Weighted clusters for a compass–Heisenberg-type model on a six-coordinated trigonal net, K = (−1, −1), J = −0.1

Spins 1/2 with Pauli matrices σ = (X, Y, Z) sit on an infinite six-coordinated trigonal net. Its 3D cell has six sites (A1 to A6), and A2(−1,0,0) is A2 shifted by (−1,0,0) cells. Each cell's 18 bonds form two symmetry classes:
class 1, K₁ = −1: x-bonds A1–A2, A1–A2(−1,0,0), A1–A3, A1–A3(1,0,0), A2–A6, A2–A6(1,0,0), A3–A4, A3–A4(1,0,0), A4–A5, A4–A5(−1,0,0), A5–A6, A5–A6(−1,0,0) (making one-dimensional strands)
class 2, K₂ = −1: y-bonds A1–A5(0,0,−1), A2–A4(2,−1,0), A3–A6(−1,1,−1); z-bonds A1–A5(0,1,−1), A2–A4(1,0,−1), A3–A6(−1,1,0) (making chains)
H = Σ K σᵞᵢσᵞⱼ + J Σ σᵢ·σⱼ counts each bond once, with J = −0.1. Here γ is the bond's own axis. Bound the ground-state energy per site, e.

Bounds are rounded outwards (lower ones down, upper ones up). Gaps and percentages come from the printed numbers.

Let k₁, k₂ be the means of ⟨σᵞσᵞ⟩ over each class and c₁, c₂ those of ⟨σ·σ⟩ over each class. Then e = −2k₁ − k₂ − 0.2 c₁ − 0.1 c₂. A symmetry that permutes the bonds' axes permutes X, Y and Z with them, by a rotation that includes time reversal if the permutation is odd. One bond is diagonal in Bell states, with levels 1.3, 0.9, −1.1, −1.1. Term by term, e ≥ −3 × 1.1 = −3.3000.

Any state bounds e from above. These repeat a unit along the given cell vectors, perhaps with commuting or disjoint gates on top, so that interval arithmetic can evaluate them on the infinite lattice.
optimized unit | repeated by | e ≤
six unentangled spins | (1,0,0) (0,1,0) (0,0,1) | −2.3 + 10⁻⁶
six spins with 18 commuting gates exp(−iθSᶻSᶻ), one a bond, in local axes | (1,0,0) (0,1,0) (0,0,1) | −2.3552
one 12-site cluster | (1,0,1) (1,−1,0) (0,1,−1) | −2.3277
one 15-site and one 3-site cluster joined by four 4-site and one 2-site gate | (2,−1,1) (1,0,−1) (0,1,0) | −2.3431

For Anderson's cluster bound, spread one cell's total couplings, −12 for k₁, −6 for k₂, −1.2 for c₁ and −0.6 for c₂, over the matching terms in a cluster, to make an operator W. Averaged over its symmetry copies, ⟨W⟩ = 6e in the ground state, so e ≥ λ/6 for its lowest eigenvalue λ. The weights can be tuned, and other terms added with weights that cancel over equivalent places, since neither changes that average. These are five of 46 clusters tried with tuned weights, each the best trade-off of bound and simplicity in its size range, except V, picked as a weaker contrast:
I, A1 with four of its six neighbours: A1, A2(−1,0,0), A3(1,0,0), A5(0,0,−1), A5(0,1,−1)
II, A1 with four of its six neighbours and two further sites: A1, A2, A3, A5(0,0,−1), A5(0,1,−1), A4(1,0,−1), A6(−1,1,−1)
III, A1 with its six neighbours and two further sites: A1, A2(−1,0,0), A3(1,0,0), A2, A3, A5(0,0,−1), A5(0,1,−1), A4(0,0,−1), A6(0,1,−1)
IV, a square with six of its 16 neighbours and one further site: A1, A2, A4(1,0,−1), A5(0,0,−1), A6, A6(0,0,−1), A3(1,−1,0), A1(0,−1,0), A4(2,−1,0), A1(1,0,0), A4(0,0,−1)
V, a class-1 square with six of its 16 neighbours and one further site: A1, A2, A6, A2(−1,0,0), A5, A3(1,0,0), A4(1,0,0), A3, A5(1,0,0), A5(0,0,−1), A3(1,−1,0)

The table has certified lower bounds on e, with the number of free weights in brackets. The gap is from a row's best bound to the best trial state's energy, relative to that energy's magnitude, 2.3552.
cluster | sites | bonds by class | equal weights | tuned weights | added pair terms | added four-site terms | gap | seconds
I | 5 | 2+2 | −2.4094 | none free | −2.4090 (1) | none free | 2.3% | 0.1
II | 7 | 4+4 | −2.3969 | −2.3758 (4) | −2.3752 (12) | −2.3752 (20) | 0.85% | 0.5
III | 9 | 6+4 | −2.4187 | −2.3757 (6) | −2.3604 (19) | not run | 0.22% | 2
IV | 11 | 8+6 | −2.3828 | −2.3751 (10) | −2.3576 (53) | not run | 0.10% | 43
V | 11 | 12+2 | −2.6096 | −2.5175 (10) | −2.4170 (51) | not run | 2.6% | 41
On IV, tuned weights close 28% of the gap from −2.3828 and added pair terms 63%. The 9 sites of III beat the 11 of V by 0.0566.

Number the sites of II from 1 to 7. Each row's terms share its weight evenly.
for | terms | equal weight | mean in a ground state of that W | tuned weight
k₁ | 1–2, 1–3 | −6 | 0.947 | −11.2
k₁ | 4–6, 5–7 | −6 | 0.961 | −0.8
k₂ | 1–4, 1–5 | −3 | 0.160 | −4.1
k₂ | 2–6, 3–7 | −3 | 0.237 | −1.9
c₁ | 1–2, 1–3 | −0.6 | 0.948 | −0.9
c₁ | 4–6, 5–7 | −0.6 | 0.962 | −0.3
c₂ | 1–4, 1–5 | −0.3 | 0.985 | −1.7
c₂ | 2–6, 3–7 | −0.3 | 1.000 | 1.1
Equal weights let k₂ be 0.160 on 1–4 but 0.237 on the equivalent 2–6. Tuning gives these two terms the weights −2.1 and −0.95, and both means become 0.153 in a mixture of the tuned W's lowest states. With these rounded weights, interval Cholesky factorization proves W ≥ −14.2545, so e ≥ −2.3758.

The best lower bound is the table's entry for IV with added pair terms, whose certificate isn't printed. So −2.3576 ≤ e ≤ −2.3552, which is 0.0552 to 0.0576 below the unentangled state's −2.3. Diagonalizing 12 sites with periods (1,0,1) (1,−1,0) (0,1,−1) gives an uncertified −2.3557.
uncertified mean | optimum of cluster IV | best trial state | difference × coefficient in e
k₁ | 0.9730 | 0.9758 | −0.0056
k₂ | 0.1168 | 0.1097 | 0.0071
c₁ | 0.9804 | 0.9758 | 0.0009
c₂ | 0.9863 | 0.9878 | −0.0002
The last column adds up to 0.0022, which differs from cluster IV's gap of 0.0024 as its optimum's means are only approximate.

Retuning cluster IV, without added terms, at other values of J gives these bounds, beside its uncertified means:
J | e ≥ | k₁ | k₂ | c₁ | c₂
−0.7 | −4.1471 | 0.99 | 0.09 | 0.99 | 1.00
−0.5 | −3.5536 | 0.98 | 0.11 | 0.98 | 0.99
−0.3 | −2.9624 | 0.98 | 0.13 | 0.98 | 0.99
0.1 | −1.9041 | 0.96 | 0.16 | 0.96 | −0.13
0.3 | −1.5534 | 0.96 | 0.15 | 0.95 | −0.18
0.7 | −1.9010 | −0.21 | −0.47 | −1.36 | −1.27
Used as a trial state at another J, the original ground state has energy e + (2c₁ + c₂)(J + 0.1), which can't be below that row's bound. Since e ≤ −2.3552, J = 0.1 gives 2c₁ + c₂ ≥ (−1.9041 + 2.3552)/0.2 ≥ 2.255 and J = −0.7 gives 2c₁ + c₂ ≤ (−4.1471 + 2.3552)/(−0.6) ≤ 2.987.